Ground-state phase diagram of the Ising model on the compressed body-centred tetragonal lattice

The infinite compressed body-centred tetragonal lattice consists of the integer points (x, y, z) with all three coordinates even or all odd, with metric R² = 2x² + 2y² + z². Each site has a spin σ = ±1, and H = Σ J σᵢσⱼ − Σ h σᵢ, counting each pair once, with couplings labelled by symmetry class.

class | R² | example | pairs per site
1 | 4 | (0,0,0) to (0,0,2) | 1
2 | 5 | (0,0,0) to (1,1,1) | 4
3 | 8 | (0,0,0) to (2,0,0) | 2

Bound the ground-state energy per site, E₀, for all real J₁, J₂, J₃ and h.

With spatial averages M = ⟨σ⟩ and C = ⟨σᵢσⱼ⟩, the energy per site is E = −hM + J₁C₁ + 4J₂C₂ + 2J₃C₃. An inequality that holds in every state of a small cluster can be averaged over all the cluster's symmetry images. That makes it a linear constraint on these moments in any configuration, periodic or not. Below, a, b, c, … are the values on a cluster's sites, in order, and brackets give the classes of their pairs. A star marks the image under reversal of all spins.

On the pair a (0,0,0), b (2,0,0) [in class 3], L₁ = ⟨(1−a)(1−b)⟩ = 1 − 2M + C₃ ≥ 0.
On (0,0,0), (1,1,1) [in class 2], L₂ = ⟨(1−a)(1−b)⟩ = 1 − 2M + C₂ ≥ 0.
On (0,0,0), (0,0,2) [in class 1], L₃ = ⟨(1−a)(1−b)⟩ = 1 − 2M + C₁ ≥ 0.
On the triangle a (0,0,0), b (2,0,0), c (1,1,1) [ac, bc in class 2; ab in 3], ⟨(a+b−c)²⟩ = 3 − 4C₂ + 2C₃ ≥ 1, as the sum is odd, so L₄ = 1 − 2C₂ + C₃ ≥ 0.
On (0,0,0), (1,1,1), (0,0,2) [ac in 1; ab, bc in 2], (a−b+c)² ≥ 1 gives L₅ = 1 + C₁ − 2C₂ ≥ 0.
On the sites of L₅, (a+b+c)² ≥ 1 gives L₆ = 1 + C₁ + 2C₂ ≥ 0.
On the tetrahedron a (0,0,0), b (2,0,0), c (1,−1,1), d (1,1,1) [ac, ad, bc, bd in 2; ab, cd in 3], ⟨(a+b+c+d−1)²⟩ = 5 − 8M + 8C₂ + 4C₃ ≥ 1, so L₇ = 1 − 2M + 2C₂ + C₃ ≥ 0.
On the tetrahedron a (1,1,−1), b (0,0,0), c (2,0,0), d (1,1,1) [ad in 1; ab, ac, bd, cd in 2; bc in 3], ⟨(a+b+c+d−1)²⟩ = 5 − 8M + 2C₁ + 8C₂ + 2C₃ ≥ 1, so L₈ = 2 − 4M + C₁ + 4C₂ + C₃ ≥ 0.

These and their starred images, with the obvious 1 − C₁ ≥ 0 and 1 − C₃ ≥ 0, enclose a polytope with 12 vertices, listed here up to reversal. As E is linear, its least value at a vertex bounds E₀ from below.

vertex | k with Lₖ = 0 | M | C₁ | C₂ | C₃ | E
I | 1, 2, 3, 4, 5 | 1 | 1 | 1 | 1 | J₁ + 4J₂ + 2J₃ − h
II | 1, 1*, 4, 7, 7* | 0 | 1 | 0 | −1 | J₁ − 2J₃
III | 2, 2*, 6, 7, 7*, 8, 8* | 0 | 1 | −1 | 1 | J₁ − 4J₂ + 2J₃
IV | 2, 3, 6, 8 | 1/3 | −1/3 | −1/3 | 1 | (6J₃ − J₁ − 4J₂ − h)/3
V | 1, 2, 7 | 1/2 | 1 | 0 | 0 | (2J₁ − h)/2
VI | 1, 2, 3, 7, 8 | 1/2 | 0 | 0 | 0 | −h/2
VII | 3, 3*, 5, 6 | 0 | −1 | 0 | 1 | 2J₃ − J₁
VIII | 1, 1*, 3, 3*, 4, 5, 6, 7, 7*, 8, 8* | 0 | −1 | 0 | −1 | −J₁ − 2J₃

Periodic structures realize these:
I: σ = +1 everywhere.
II: σ = −1 only where x − y ≡ 0 mod 4 (2-site cell).
III: σ = −1 only where x ≡ 0 mod 2 (2-site cell).
IV: σ = −1 only where z ≡ 0 mod 3 (3-site cell).
V: σ = −1 only at (0,0,0), with periods (0,0,2), (2,2,0), (2,−2,0) (4-site cell).
VI: σ = −1 only where x + y + z ≡ 0 mod 4 (4-site cell).
VII: σ = −1 only where z ≡ 0, 1 mod 4 (4-site cell).
VIII: σ = −1 only where x + y + z ≡ 0, 1 mod 4 (4-site cell).

As all 12 are realized, the bound is always exact. A realized vertex is a ground state wherever no adjacent vertex (in brackets) is lower, for example:
VI: 2J₁ + 8J₂ + 4J₃ ≥ h (I), 2J₁ + 4J₃ + h ≥ 8J₂ (III), 12J₃ + h ≥ 2J₁ + 8J₂ (IV), J₁ ≥ 0 (V), h ≥ 2J₁ + 4J₃ (VIII).
VII: 2J₁ + 4J₂ ≥ h (I), 2J₁ + 4J₂ + h ≥ 0 (I*), 2J₁ ≥ 4J₂ + h (IV), 2J₁ + h ≥ 4J₂ (IV*), J₃ ≤ 0 (VIII).
VIII: 2J₁ + 4J₂ + 4J₃ ≥ h (I), 2J₁ + 4J₂ + 4J₃ + h ≥ 0 (I*), J₁ ≥ 0 (II), J₁ + 2J₃ ≥ 2J₂ (III), 2J₁ + 12J₃ ≥ 4J₂ + h (IV), 2J₁ + 12J₃ + h ≥ 4J₂ (IV*), 2J₁ + 4J₃ ≥ h (VI), 2J₁ + 4J₃ + h ≥ 0 (VI*), J₃ ≥ 0 (VII).

The last table starts from the box in which each moment has its own range, and admits the Lₖ by cluster size. It counts the region's vertices and those that a structure realizes. The searches whose results were kept took 0.01 s, with candidate clusters and inequalities already listed.

inequalities | vertices | realized | relative volume
none | 16 | 2 | 8.35
up to 2 sites | 9 | 3 | 2.09
up to 3 sites | 11 | 8 | 1.18
up to 4 sites | 12 | 12 | 1.00